Quenched free energy of a disordered three-state Potts chain in fields

Each site of an infinite chain has one of three colours. A step adds a site, with weight u, v or w for its colour, times x if it repeats the last one. Steps are independently of type A with (u, w) = (1, 5) or B with (u, w) = (5, 1), equally likely, and x = 4 and v = 1 throughout. Bound γ = lim ⟨ln Z⟩/N = −βf per step.

Bounds are rounded outwards (lower ones down, upper ones up), as are the least and greatest ratios below. Gaps come from the printed numbers.

The state is the last colour. From the old state (row) to the new (column), the transfer matrices are A = [4 1 5; 1 4 5; 1 1 20] and B = [20 1 1; 5 4 1; 5 1 4].

By Jensen, averaging Z itself bounds γ from above: (1/2)A + (1/2)B = [12 1 3; 3 4 3; 3 1 12] has the characteristic polynomial λ³ − 28λ² + 225λ − 486 and top eigenvalue (19 + √145)/2 ≈ 15.5208, so γ ≤ 2.7422. Multiplying each type's matrix by some c > 0 only adds ⟨ln c⟩ to γ, but can improve this annealed bound (Morita). Here that gains nothing. Such weights on runs of 2, 3 and 4 steps give 2.7154, 2.71222 and 2.711681. From below, ln Z is convex in the entries' logarithms, so each entry may be replaced by its geometric mean: [8.9443 1 2.2361; 2.2361 4 2.2361; 2.2361 1 8.9443] has eigenvalue 11.7569, and γ ≥ 2.4644.

End the product of matrices with the column e = (3, 1, 1), which doesn't change γ. A step M after the k steps W multiplies Z by a weighted mean of the ratios of WMe's components to We's, whatever came earlier. So the mean logarithms of the least and greatest ratio bound γ.
k = 0: Ae = (18, 12, 24): 6 to 24; Be = (62, 20, 20): 20 to 62/3. So (1/2) ln 6 + (1/2) ln 20 ≤ γ ≤ (1/2) ln 24 + (1/2) ln(62/3), or 2.393 ≤ γ ≤ 3.104.
k = 1: AAe = (204, 186, 510): 34/3 to 85/4; ABe = (368, 242, 482): 241/12 to 184/9; BAe = (396, 162, 198): 198/31 to 99/10; BBe = (1280, 410, 410): 41/2 to 640/31. So (1/4) ln(34/3) + (1/4) ln(241/12) + (1/4) ln(198/31) + (1/4) ln(41/2) ≤ γ ≤ (1/4) ln(85/4) + (1/4) ln(184/9) + (1/4) ln(99/10) + (1/4) ln(640/31), or 2.575 ≤ γ ≤ 2.849.
k = 2: AAAe = (3552, 3498, 10590): 296/17 to 353/17; AABe = (4124, 3746, 10250): 1025/51 to 1031/51; ABAe = (2736, 2034, 4518): 171/23 to 9.374; ABBe = (7580, 4970, 9890): 20.518 to 1895/92; BAAe = (4776, 2274, 3246): 398/33 to 541/33; BABe = (8084, 3290, 4010): 2005/99 to 2021/99; BBAe = (8280, 2826, 2934): 207/32 to 7.157; BBBe = (26420, 8450, 8450): 845/41 to 1321/64. The unrounded ratios give 2.659 ≤ γ ≤ 2.764.
k = 3: AAAAe = (70656, 70494, 218850): 736/37 to 20.666; AAABe = (71492, 70358, 212870): 20.101 to 20.128; AABAe = (35568, 33462, 95130): 8.624 to 9.281; AABBe = (84740, 76910, 210350): 20.521 to 20.549; ABAAe = (37608, 30102, 71970): 13.745 to 15.930; ABABe = (55676, 41294, 91574): 20.268 to 20.350; ABBAe = (50616, 34254, 69786): 6.677 to 7.057; ABBBe = (156380, 102470, 203870): 20.613 to 20.631; BAAAe = (85128, 42342, 63618): 17.824 to 19.599; BAABe = (96476, 45854, 65366): 20.137 to 20.201; BABAe = (61272, 26334, 33786): 7.579 to 8.426; BABBe = (166460, 67670, 82430): 20.556 to 20.592; BBAAe = (101040, 36222, 39138): 842/69 to 13.340; BBABe = (168980, 57590, 59750): 20.364 to 20.409; BBBAe = (171360, 55638, 55962): 6.485 to 6.623; BBBBe = (545300, 174350, 174350): 20.633 to 20.640. The unrounded ratios give 2.691 ≤ γ ≤ 2.732.

Gaps are relative to the plain annealed bound's excess over the last row's midpoint, 0.0306.
k | sequences | γ ≥ | γ ≤ | gap | time
3 | 16 | 2.691 | 2.732 | 134% | <0.01 s
4 | 32 | 2.703 | 2.720 | 56% | <0.01 s
5 | 64 | 2.7086 | 2.7146 | 20% | <0.01 s
6 | 128 | 2.7104 | 2.7128 | 7.8% | <0.01 s
7 | 256 | 2.71115 | 2.71202 | 2.8% | <0.01 s
8 | 512 | 2.71141 | 2.71175 | 1.1% | <0.01 s
10 | 2,048 | 2.711558 | 2.711607 | 0.16% | 0.01 s
12 | 8,192 | 2.7115789 | 2.7115861 | 0.024% | 0.06 s
14 | 32,768 | 2.7115819 | 2.7115830 | 0.0036% | 0.2 s
16 | 131,072 | 2.71158240 | 2.71158256 | 0.00052% | 0.9 s

The periodic chain AB = [110 13 25; 65 22 25; 125 25 82] grows at 2.5498 per step, below γ. Long pure stretches, with eigenvalues (25 + √265)/2 and (25 + √265)/2, give 3.0272, above γ.